A local energy with a node for a three-term power-law potential in three dimensions

(a) A particle in three dimensions has H = −∇² + V with V = r³/4 − r²/2 − 10/r (ħ²/2m = 1). E₀ < E₁ < … are its levels among radial states. Bound the excited level E₁.
(b) As in (a), with V = 2r³ − r²/2 − 10/r.
(c) As in (a), with V = 9r³ − r²/2 − 10/r.

Bounds are rounded outwards (lower ones down, upper ones up). Gaps and percentages come from the rounded numbers as printed.

(a) Here ∇²ψ = ψ″ + 2ψ′/r, with weight r².

Let ξ = P exp(−∫W dr) have one node. States that vanish at ξ's node form a subspace of codimension one, on which Barta's argument works on each side, so E₁ ≥ inf U with U = Hξ/ξ = V + div W − W² + (2WP′ − ∇²P)/P and div W = W′ + 2W/r. W is chosen to cancel the pole, and primes mean d/dr.

Take P = r − 2/5 and W = 5/2. Then
  2WP′ − ∇²P = 5 − 2/r = (5/r)(r − 2/5)
  V + div W − W² = r³/4 − r²/2 − 25/4 − 5/r
  U = r³/4 − r²/2 − 25/4
  U + 131/20 = r³/4 − r²/2 + 3/10 = (r − 4/3)²(r/4 + 1/6) + 1/270 ≥ 0
so E₁ ≥ −131/20 = −6.55.

Upper bound. The eigenvalues of H on any two-dimensional subspace, its Ritz values, lie above E₀ and E₁ in turn. Take φ = e^(−5r/2) and the orthogonal χ = (r − 3/5)φ. Matrix elements are taken as (g, Hh) = ∫(g′h′ + Vgh). Averaging over the normalized φ², ⟨rⁿ⁺¹⟩/⟨rⁿ⟩ = (n + 3)/5, so ⟨1/r⟩ = 5/2, ⟨r⟩ = 3/5, ⟨r²⟩ = 12/25, ⟨r³⟩ = 12/25, ⟨r⁴⟩ = 72/125 and ⟨r⁵⟩ = 504/625. Then
  (φ, Hφ) = ⟨r³/4 − r²/2 + 25/4 − 10/r⟩ = 3/25 − 6/25 + 25/4 − 25 = −1887/100
  (φ, Hχ) = ⟨r⁴/4 − 13r³/20 + 3r²/10 + 25r/4 − 65/4 + 6/r⟩ = 18/125 − 39/125 + 18/125 + 15/4 − 65/4 + 15 = 619/250
  (χ, Hχ) = ⟨r⁵/4 − 4r⁴/5 + 69r³/100 + 607r²/100 − 45r/2 + 73/4 − 18/(5r)⟩ = 126/625 − 288/625 + 207/625 + 1821/625 − 27/2 + 73/4 − 9 = −3161/2500
  ‖χ‖² = ⟨r² − 6r/5 + 9/25⟩ = 12/25 − 18/25 + 9/25 = 3/25
The Ritz values solve (E + 1887/100)(E + 3161/300) = 383161/7500, so E₀ ≤ −4411/300 − √((25/6)² + 383161/7500) < −22.976 and E₁ ≤ −4411/300 + √((25/6)² + 383161/7500) < −6.429.

So −6.550 ≤ E₁ ≤ −6.429, a gap of 0.65% of the spacing E₁ − E₀ (18.6). Numerically (uncertified) E₁ ≈ −6.4405. On the same scale the lower bound misses it by 0.59%, and the upper by 0.062%.

(b) Take P = r − 1/3 and W = 3. Then
  2WP′ − ∇²P = 6 − 2/r = (6/r)(r − 1/3)
  V + div W − W² = 2r³ − r²/2 − 9 − 4/r
  U = 2r³ − r²/2 − 9 + 2/r
  r(U + 29/5) = 2r⁴ − r³/2 − 16r/5 + 2 = (r − 4/5)²(2r² + 27r/10 + 68/25) + (8/25)(r − 9/10)² ≥ 0
so E₁ ≥ −29/5 = −5.8.

Upper bound. Take φ = e^(−3r) and the orthogonal χ = (r − 1/2)φ. Averaging over the normalized φ², ⟨rⁿ⁺¹⟩/⟨rⁿ⟩ = (n + 3)/6, so ⟨1/r⟩ = 3, ⟨r⟩ = 1/2, ⟨r²⟩ = 1/3, ⟨r³⟩ = 5/18, ⟨r⁴⟩ = 5/18 and ⟨r⁵⟩ = 35/108. Then
  (φ, Hφ) = ⟨2r³ − r²/2 + 9 − 10/r⟩ = 5/9 − 1/6 + 9 − 30 = −371/18
  (φ, Hχ) = ⟨2r⁴ − 3r³/2 + r²/4 + 9r − 35/2 + 5/r⟩ = 5/9 − 5/12 + 1/12 + 9/2 − 35/2 + 15 = 20/9
  (χ, Hχ) = ⟨2r⁵ − 5r⁴/2 + r³ + 71r²/8 − 25r + 65/4 − 5/(2r)⟩ = 35/54 − 25/36 + 5/18 + 71/24 − 25/2 + 65/4 − 15/2 = −121/216
  ‖χ‖² = ⟨r² − r + 1/4⟩ = 1/3 − 1/2 + 1/4 = 1/12
The Ritz values solve (E + 371/18)(E + 121/18) = 1600/27, so E₀ ≤ −41/3 − √((125/18)² + 1600/27) < −24.03 and E₁ ≤ −41/3 + √((125/18)² + 1600/27) = 5√1393/18 − 41/3 < −3.29.

So −5.80 ≤ E₁ ≤ −3.29, a gap of 12% of the spacing E₁ − E₀ (21.1). Numerically (uncertified) E₁ ≈ −3.826. On the same scale the lower bound misses it by 9.4%, and the upper by 2.5%.

(c) Take P = r − 1/4 and W = 4. Then
  2WP′ − ∇²P = 8 − 2/r = (8/r)(r − 1/4)
  V + div W − W² = 9r³ − r²/2 − 16 − 2/r
  U = 9r³ − r²/2 − 16 + 6/r
  r(U + 14/3) = 9r⁴ − r³/2 − 34r/3 + 6 = (r − 2/3)²(9r² + 23r/2 + 16/3) + 6(r − 7/9)² ≥ 0
so E₁ ≥ −14/3 > −4.7.

Upper bound. Take φ = r^(1/4) e^(−9r/2) and the orthogonal χ = (r − 7/18)φ. Averaging over the normalized φ², ⟨rⁿ⁺¹⟩/⟨rⁿ⟩ = (2n + 7)/18, so ⟨1/r²⟩ = 108/5, ⟨1/r⟩ = 18/5, ⟨r⟩ = 7/18, ⟨r²⟩ = 7/36, ⟨r³⟩ = 77/648, ⟨r⁴⟩ = 1001/11664 and ⟨r⁵⟩ = 5005/69984. Then
  (φ, Hφ) = ⟨9r³ − r²/2 + 81/4 − 49/(4r) + 1/(16r²)⟩ = 77/72 − 7/72 + 81/4 − 441/10 + 27/20 = −775/36
  (φ, Hχ) = ⟨9r⁴ − 4r³ + 7r²/36 + 81r/4 − 197/8 + 731/(144r) − 7/(288r²)⟩ = 1001/1296 − 77/162 + 49/1296 + 63/8 − 197/8 + 731/40 − 21/40 = 865/648
  (χ, Hχ) = ⟨9r⁵ − 15r⁴/2 + 7r³/4 + 13073r²/648 − 37r + 1271/72 − 679/(324r) + 49/(5184r²)⟩ = 5005/7776 − 5005/7776 + 539/2592 + 91511/23328 − 259/18 + 1271/72 − 679/90 + 49/240 = 317/5832
  ‖χ‖² = ⟨r² − 7r/9 + 49/324⟩ = 7/36 − 49/162 + 49/324 = 7/162
The Ritz values solve (E + 775/36)(E − 317/252) = 748225/18144, so E₀ ≤ −1277/126 − √((319/28)² + 748225/18144) < −23.2 and E₁ ≤ −1277/126 + √((319/28)² + 748225/18144) < 3.0.

So −4.7 ≤ E₁ ≤ 3.0, a gap of 30% of the spacing E₁ − E₀ (26.1). Numerically (uncertified) E₁ ≈ 1.56. On the same scale the lower bound misses it by 24%, and the upper by 5.5%.